Certified bond orders and charges of 9H-purine in the Pariser–Parr–Pople model

The molecule is C₅H₄N₄, with the SMILES c1ncc2nc[nH]c2n1. Its nine heavy atoms, numbered in that order, have one π orbital each, and the 10 bonds are 1–2–…–9, 1–9 and 4–8. The Hamiltonian is H = −t Σ hᵢⱼ + Σ εᵢnᵢ + U Σ nᵢ↑nᵢ↓ + Σ Vᵢⱼ(nᵢ − zᵢ)(nⱼ − zⱼ), where hᵢⱼ = Σσ (c†ᵢσ cⱼσ + h.c.) hops along a bond. Here t = 2.4 eV and U = 11.26 eV. The site energy εᵢ is −2 eV on nitrogens 2, 5 and 9, −10 eV on nitrogen 7, and 0 elsewhere. The core charge zᵢ is 2 on atom 7, and 1 elsewhere. The geometry is idealized as flat, with bonds of 1.4 Å and regular rings. The last sum has each pair of atoms once. At r Å apart, Vᵢⱼ is Ohno's form U/√(1 + (Ur/14.4)²) rounded to 0.01 eV, which at the shortest distances gives 7.59 eV at 1.40 Å, 5.54 eV at 2.265 Å and 5.25 eV at 2.425 Å.

Consider the lowest state of this finite lattice model with 10 π electrons and total spin S = Sᶻ = 0, or the equal mixture if there are several. We bound its expectation values of 12 local operators X, such as h₅₆, n₇, n₁↑n₁↓ and S₅·S₆. A bond's order is ⟨hᵢⱼ⟩/2.

Bounds are rounded outwards (lower ones down, upper ones up, after a tiny safety margin that can shift even round values). Ratios and percentages come from the printed numbers.

The Hückel levels are −11.149, −5.696, −4.446, −3.475, −1.963, 1.452, 1.967, 2.637 and 4.672 eV, so 10 free electrons close a shell below a gap of 3.415 eV. Atom by atom, the frontier orbitals are (0.37, 0.14, −0.37, −0.45, 0.38, 0.44, −0.02, −0.37, 0.16) at −1.963 eV and (0.32, 0.17, −0.56, 0.17, 0.25, −0.53, 0.07, 0.20, −0.36) at 1.452 eV. A Lanczos vector of spin 0 over 15,876 determinants shows that the lowest singlet has ⟨H⟩ ≤ −36.9104 eV, against −35.9445 eV for the best determinant found, a correlation energy of 0.9659 eV. So that singlet's ⟨X⟩ lies between the least and greatest values over all moments that obey its ceiling on ⟨H⟩, make ⟨A†B⟩ a positive semidefinite matrix, and have ⟨A†Z⟩ = 0 for Z = Σnᵢ − 10 and the total Sᶻ and S⁺. They are also invariant under spin rotations. A and B run over 1, cᵢσ, nᵢ, nᵢ↑nᵢ↓, cᵢ↑cᵢ↓ and the spins Sᵢ and the families below, together with adjoints, spin-rotated images and i ↔ j.

level | added | moments | ⟨H⟩ ≥ | room under the ceiling | room/correlation energy | seconds for all X
1 | nᵢ↓cᵢ↑ on the 9 atoms | 378 | −40.6221 | 3.7117 | 384% | 5.2
2 | c†ᵢσ cⱼσ′ and cᵢσ cⱼσ′ on the 10 bonds | 889 | −38.0901 | 1.1797 | 122% | 31
3 | Sᶻᵢcⱼ↑ + S⁻ᵢcⱼ↓ on the 10 bonds; nᵢcⱼ↑ on the 10 bonds | 1974 | −37.4438 | 0.5334 | 55% | 200
4 | stationarity conditions, ⟨[H, A†B]⟩ = 0, true of any eigenstate, for A and B of the form cᵢ↑ or nᵢ↓cᵢ↑ | 2108 | −37.4430 | 0.5326 | 55% | 240

Each end of each interval on ⟨X⟩ has its own verified certificate.

X | free electrons | level 1 | level 2 | level 3 | level 4 | trial state
h₁₂ | 1.260 | [−0.48, 2.00] | [0.36, 1.79] | [0.600, 1.618] | [0.656, 1.566] | 1.144
h₁₉ | 1.304 | [−0.35, 2.01] | [0.52, 1.86] | [0.805, 1.729] | [0.862, 1.669] | 1.368
h₂₃ | 1.269 | [−0.36, 2.01] | [0.50, 1.85] | [0.775, 1.721] | [0.821, 1.675] | 1.343
h₄₅ | 0.830 | [−0.53, 1.95] | [0.24, 1.64] | [0.464, 1.438] | [0.481, 1.415] | 0.953
h₅₆ | 1.599 | [−0.30, 2.01] | [0.60, 1.87] | [0.901, 1.747] | [0.942, 1.681] | 1.421
h₅₆ − h₄₅ | 0.769 | [−1.81, 2.28] | [−0.84, 1.46] | [−0.424, 1.181] | [−0.386, 1.131] | 0.468
n₁ | 0.764 | [0.08, 1.68] | [0.32, 1.31] | [0.460, 1.134] | [0.628, 0.973] | 0.775
n₇ | 1.885 | [0.60, 2.00] | [0.98, 1.88] | [1.163, 1.780] | [1.315, 1.653] | 1.515
n₁↑n₁↓ | 0.146 | [−0.01, 0.73] | [−0.01, 0.43] | [0.009, 0.293] | [0.030, 0.235] | 0.110
n₇↑n₇↓ | 0.888 | [−0.01, 1.00] | [0.13, 0.88] | [0.265, 0.789] | [0.349, 0.695] | 0.555
S₅·S₆ | −0.240 | [−0.73, 0.73] | [−0.56, 0.05] | [−0.456, −0.056] | [−0.440, −0.064] | −0.257
S₇·S₈ | −0.028 | [−0.68, 0.68] | [−0.44, 0.12] | [−0.304, 0.024] | [−0.290, 0.018] | −0.110

Level 4 proves that atom 1 has a positive π charge. No level proves that bond 5–6 has a higher order than 4–5, that the interaction lowers ⟨n₁↑n₁↓⟩ or that the interaction lowers ⟨S₅·S₆⟩, as in the trial state. Subtracting level 4's intervals of h₅₆ and h₄₅ would give [−0.473, 1.200], 1.10 times as wide as bounding the difference itself. Stationarity narrows the intervals by 4% for h₄₅ up to 49% for n₁.

A worse trial state raises the ceiling. At level 3 the interval for h₄₅ then grows like this:

ceiling raised by | room | interval | width/√room
0 | 0.5334 | [0.464, 1.438] | 1.3
0.5 | 1.0334 | [0.235, 1.588] | 1.3
2 | 2.5334 | [−0.267, 1.830] | 1.3
8 | 8.5334 | [−1.408, 2.001] | 1.2

From the first row to the third, the width goes as the room to the power 0.49, near the ½ expected if the least energy at fixed ⟨X⟩ is quadratic in ⟨X⟩.